The order of the unnatural-parity 2p 4ℓ levels of the two-electron ion with Z = 1.5

Two electrons move in continuous space around a fixed nucleus of charge 1.5. In atomic units,
H = p₁²/2 + p₂²/2 − 1.5/r₁ − 1.5/r₂ + 1/r₁₂.
Without the repulsion, the second ¹Pᵉ, the third ³Pᵉ, the second ¹D°, the second ³D°, the lowest ¹Fᵉ and the lowest ³Fᵉ levels coincide, in the shell 2p 4ℓ. The superscripts 1 and 3 mean symmetry and antisymmetry in the positions of 1 and 2. Only the levels of parity (−1)^(L+1) are meant (ᵉ is even and ° odd), whose sectors have no s orbitals. In all these sectors the continuum starts at E∞ = −0.28125, the 2p energy of the one-electron ion. Prove in which order the levels lie, by enclosing their binding energies B = E∞ − E.

Bounds and intervals are rounded outwards (lower ends down, upper ends up). So are the percentages, which come from the printed intervals.

First-order perturbation theory, which proves no order, starts from B = 0.07031 and raises the energies by these amounts:
level | direct repulsion | exchange | B
¹Pᵉ | 0.08030 | −0.00354 | −0.00645
³Pᵉ | 0.08030 | 0.00354 | −0.01353
¹D° | 0.08646 | −0.00265 | −0.01350
³D° | 0.08646 | 0.00265 | −0.01880
¹Fᵉ | 0.09047 | −0.00025 | −0.01991
³Fᵉ | 0.09047 | 0.00025 | −0.02041
It suggests the energy order ¹Pᵉ < ¹D° < ³Pᵉ < ³D° < ¹Fᵉ < ³Fᵉ.

A proof needs an upper bound on one level to fall below a lower bound on another. Bazley's projection replaces 1/r₁₂ by the inverse of the matrix of r₁₂ on j hydrogenic states, which by Cauchy–Schwarz lowers every level. It bounds B for each level and for the next one of its sector:
level | j | B ≤ | next level's B ≤ | exponents of r₁, r₂ in its trial function
¹Pᵉ | 10 | 0.01165 | 0.00678 | (0.75, 0.21) (0.87, 0.87)
³Pᵉ | 13 | 0.01009 | 0.00609 | (0.75, 0.21) (0.87, 0.87)
¹D° | 16 | 0.00890 | 0.00555 | (0.75, 0.21) (0.87, 0.87)
³D° | 16 | 0.00844 | 0.00531 | (0.75, 0.21) (0.87, 0.87)
¹Fᵉ | 13 | 0.00808 | 0.00514 | (0.75, 0.21) (0.58, 0.58)
³Fᵉ | 13 | 0.00808 | 0.00514 | (0.75, 0.21) (0.58, 0.58)

With ρ the bound on the next level, Temple's inequality E ≥ ⟨H⟩ − σ²/(ρ − ⟨H⟩) turns a function of small variance σ² into a lower bound, and Lehmann's method picks the best one. Rayleigh–Ritz gives the upper bound. The functions are those exponentials times angular factors and polynomials of degree up to Ω in r₁, r₂, r₁₂. Some exponents were tuned beforehand with dozens of terms, which the times leave out. Brackets give the best interval for B so far, Bazley's bound included. A level is refined, up to Ω = 11 or 380 terms, only while its interval overlaps another's, and otherwise keeps its last one.
Ω = 2 (up to 12 terms, 0.2 s): ¹Pᵉ [0.01075, 0.01165], ³Pᵉ [0.00676, 0.01009], ¹D° [0.0075, 0.0089], ³D° [0.00701, 0.00844], ¹Fᵉ [0.00783, 0.00808], ³Fᵉ [0.00783, 0.00808]. In energy, this puts ¹Pᵉ below ³Pᵉ, ¹D°, ³D°, ¹Fᵉ and ³Fᵉ.
Ω = 3 (up to 29 terms, 0.5 s): ³Pᵉ [0.00935, 0.01009], ¹D° [0.00848, 0.00890], ³D° [0.008005, 0.008438], ¹Fᵉ [0.007953, 0.008002], ³Fᵉ [0.007953, 0.008000]. In energy, this puts ³Pᵉ below ¹D°, ³D°, ¹Fᵉ and ³Fᵉ; ¹D° below ³D°, ¹Fᵉ and ³Fᵉ; ³D° below ¹Fᵉ and ³Fᵉ.
Ω = 4 (up to 59 terms, 0.6 s): ¹Fᵉ [0.0079745, 0.0079797], ³Fᵉ [0.0079745, 0.0079797]. Nothing new is decided.
Ω = 5 (up to 107 terms, 1 s): ¹Fᵉ [0.00797722, 0.00797777], ³Fᵉ [0.00797722, 0.00797776]. Nothing new is decided.
Ω = 6 (up to 177 terms, 3 s): ¹Fᵉ [0.007977485, 0.007977544], ³Fᵉ [0.007977478, 0.007977537]. Nothing new is decided.
Ω = 7 (up to 274 terms, 10 s): ¹Fᵉ [0.0079775057, 0.0079775131], ³Fᵉ [0.0079774990, 0.0079775062]. Nothing new is decided.

The order stays undecided for ¹Fᵉ against ³Fᵉ, and is proved for every other pair. Between neighbours whose order is proved, B falls by 6.1 to 20% from ¹Pᵉ to ³Pᵉ, 4.8 to 16% from ³Pᵉ to ¹D°, 0.49 to 11% from ¹D° to ³D° and 0.34 to 5.5% from ³D° to ¹Fᵉ. First order misplaces ¹D° below ³Pᵉ. Contrary to Hund's first rule, ¹Pᵉ lies below ³Pᵉ and ¹D° lies below ³D°. Upper bounds on the energies alone would have put, for example, ³Fᵉ below ³D° at Ω = 2.